Casimir bounds for Mn₁₃ as an elongated hexagonal pyramid

Sites 1…12 are Mn³⁺ (s = 2); site 13 is Mn²⁺ (s = 5/2). H = Σ J Sᵢ·Sⱼ over 24 bonds (model values, cm⁻¹):
J = −8 on 1–7, 2–8, 3–9, 4–10, 5–11, 6–12
J = 6 on 1–2, 1–6, 2–3, 3–4, 4–5, 5–6, 7–8, 7–12, 8–9, 9–10, 10–11, 11–12
J = 4 on 1–13, 2–13, 3–13, 4–13, 5–13, 6–13
Bound E₀, the lowest of its 1.5×10⁹ energies, by splitting H into solvable pieces.

Bounds are rounded outwards (lower ones down, upper ones up). Gaps, the slack and its shares come from the printed numbers.

If H is a sum of pieces, E₀ is at least the sum of their lowest eigenvalues. S(A) sums the spins on the sites A, so S(A)² = Σ s(s+1) + 2Σ Sᵢ·Sⱼ. Two such spins of sizes a and b, coupled to c (written a ⊗ b → c), have S(A)·S(B) = [c(c+1) − a(a+1) − b(b+1)]/2. Images are under the 12 symmetries generated by (2 6)(3 5)(8 12)(9 11) and (1 2 3 4 5 6)(7 8 9 10 11 12).

Minimizing each bond, E₀ ≥ −12×6×2×(2 + 1) − 6×8×2×2 − 6×4×2×(5/2 + 1) = −792. That would need S₁₃·S(1…6) = −6×7 = −42, below its minimum −32.5.

A star is a site with some of its neighbours. A linear program shares the couplings among stars:
  S₁₃·S(1…6) ≥ −(5/2)×(12 + 1) = −32.5
  3 S₁·S(2,6,13) ≥ −3×2×(13/2 + 1) = −45 [6 images]
  3 S₇·S(8,12) ≥ −3×2×(4 + 1) = −30; likewise S₈·S(7,9), S₉·S(8,10), S₁₀·S(9,11), S₁₁·S(10,12) and S₁₂·S(7,11)
  −8 S₁·S₇ ≥ −8×2×2 = −32; likewise S₂·S₈, S₃·S₉, S₄·S₁₀, S₅·S₁₁ and S₆·S₁₂
Pairs in several pieces get their full J: 2×3 = 6 on 1–2, 7–8; 3 + 1 = 4 on 1–13 (and pairs equivalent by symmetry). So E₀ ≥ −32.5 − 6×45 − 6×30 − 6×32 = −674.5. No weights do better: ⟨Sᵢ·Sⱼ⟩ = −115/24 on 1–2, 1–6, 2–3, 3–4, 4–5, 5–6; 4 on 1–7, 2–8, 3–9, 4–10, 5–11, 6–12; −65/12 on 1–13, 2–13, 3–13, 4–13, 5–13, 6–13; −5 on 7–8, 7–12, 8–9, 9–10, 10–11, 11–12 obeys all such inequalities at this energy. But it makes S(1,2,13)² = 20.75 + 2×(−115/24 − 2×65/12) = −10.5, below its minimum 0.75.

Adding triangles:
  2 S₁·S(2,6) ≥ −2×2×(4 + 1) = −20; likewise S₂·S(1,3), S₃·S(2,4), S₄·S(3,5), S₅·S(4,6) and S₆·S(1,5)
  S(1,2,13)² ≥ (1/2)×(3/2) = 0.75; likewise S(1,6,13)², S(2,3,13)², S(3,4,13)², S(4,5,13)² and S(5,6,13)²
  3 S₇·S(8,12) ≥ −3×2×(4 + 1) = −30; likewise S₈·S(7,9), S₉·S(8,10), S₁₀·S(9,11), S₁₁·S(10,12) and S₁₂·S(7,11)
  −8 S₁·S₇ ≥ −8×2×2 = −32; likewise S₂·S₈, S₃·S₉, S₄·S₁₀, S₅·S₁₁ and S₆·S₁₂
Pairs in several pieces get their full J: 3×2 = 6 on 1–2; 2×2 = 4 on 1–13; 2×3 = 6 on 7–8 (and pairs equivalent by symmetry). Subtract the squares' s(s+1) terms, 12×6 + 6×8.75 = 124.5. So E₀ ≥ −6×20 + 6×0.75 − 6×30 − 6×32 − 124.5 = −612. Bicliques such as S(1,3)·S(2,13) gain nothing.

S(A)², S(B)² and S(A)·S(B) commute, so mixed pieces are solvable too, bonded or not:
  2.2 S₁·S(2,6,13) + 0.45 S(2,6,13)² is least at 2 ⊗ 9/2 → 5/2: 2.2×(−11) + 0.45×24.75 = −13.0625 [6 images]
  0.8 S₁·S(2,6) − 0.45 S(2,6)² is least at 2 ⊗ 4 → 2: 0.8×(−10) − 0.45×20 = −17 [6 images]
  3 S₇·S(8,12) ≥ −3×2×(4 + 1) = −30; likewise S₈·S(7,9), S₉·S(8,10), S₁₀·S(9,11), S₁₁·S(10,12) and S₁₂·S(7,11)
  −8 S₁·S₇ ≥ −8×2×2 = −32; likewise S₂·S₈, S₃·S₉, S₄·S₁₀, S₅·S₁₁ and S₆·S₁₂
Pairs in several pieces get their full J: 2×2.2 + 2×0.8 = 6 on 1–2; 0.9 − 0.9 = 0 on 1–3; 2.2 + 2×0.9 = 4 on 1–13; 2×3 = 6 on 7–8 (and pairs equivalent by symmetry). Subtract the squares' s(s+1) terms, 2.7×8.75 = 23.625. So E₀ ≥ −6×13.0625 − 6×17 − 6×30 − 6×32 − 23.625 = −576.

Any state's mean energy bounds E₀ from above. A collinear state with 2, 4, 6, 8, 10, 12 down frustrates 1–13, 3–13, 5–13 and gives −6×32 − 12×24 − 3×20 + 3×20 = −480. In a coupled state Sᵢ acts as gᵢS(A) (projection theorem), with g = 1 at first. Joining A to B adds the energy K times the product S(A)·S(B), where K = Σ J gᵢgⱼ over the bonds between them:
  Align S(1,3,5,7,9,11) to 12: g = 1/6, inner bonds −3×8×4 = −96.
  Align S(2,4,6,12) to 8: g = 1/4, inner bonds −8×4 = −32.
  Align S(8,10) to 4: g = 1/2.
  S(1,3,5,7,9,11) with S(8,10), 12 ⊗ 4 → 8: product (72 − 156 − 20)/2 = −52, K = 4×6×(1/6)×(1/2) = 2, energy −104; g scales by (156 − 52)/72 = 13/9 and −4/9.
  S(1,3,5,7…11) with S(2,4,6,12), 8 ⊗ 8 → 2: product (6 − 72 − 72)/2 = −69, K = 8×6×(13/54)×(1/4) − 2×8×(−2/9)×(1/4) = 34/9, energy −782/3; g scales by 1/2 and 1/2.
  S(1…12) with S₁₃, 2 ⊗ 5/2 → 1/2: product (0.75 − 6 − 8.75)/2 = −7, K = 3×4×(13/108) + 3×4×(1/8) = 53/18, energy −371/18.
So E₀ ≤ −96 − 32 − 104 − 782/3 − 371/18 = −9239/18, with S = 1/2.

method | certified E₀ | relative gap to −532.55
24 bonds | ≥ −792.00 | 49%
+ 147 stars | ≥ −674.50 | 27%
+ 6 triangles | ≥ −612.00 | 15%
+ 12 bicliques | ≥ −612.00 | 15%
24 pieces as above | ≥ −576.00 | 8.2%
SDP, ⟨O†O⟩ ≥ 0 for O linear in the spins (12 moments, <0.1 s) | ≥ −733.98 | 38%
SDP, O quadratic (322 moments, 0.5 s) | ≥ −534.80 | 0.42%
collinear | ≤ −480.00 | 9.9%
coupled | ≤ −513.27 | 3.6%
matrix-product state (80 multiplets kept, S = 1/2, 5 s) | ≤ −532.55 | 0

Uncertified ⟨Sᵢ·Sⱼ⟩, averaged over images, in the matrix-product state (coupled state in brackets): −4.35 (−4.15) on 1–2, 3.85 (3.94) on 1–7, −1.04 (−0.86) on 1–13, −4.62 (−4.27) on 7–8. The last split's slack, −532.55 + 576 = 43.45, divides among its pieces by how far their means in that state (from unrounded correlations) exceed their minima:
piece | mean | minimum | share with images
2.2 S₁·S(2,6,13) + 0.45 S(2,6,13)² | −10.54 | −13.0625 | 35%
3 S₇·S(8,12) | −27.7 | −30 | 32%
−8 S₁·S₇ | −30.77 | −32 | 17%
0.8 S₁·S(2,6) − 0.45 S(2,6)² | −15.82 | −17 | 16%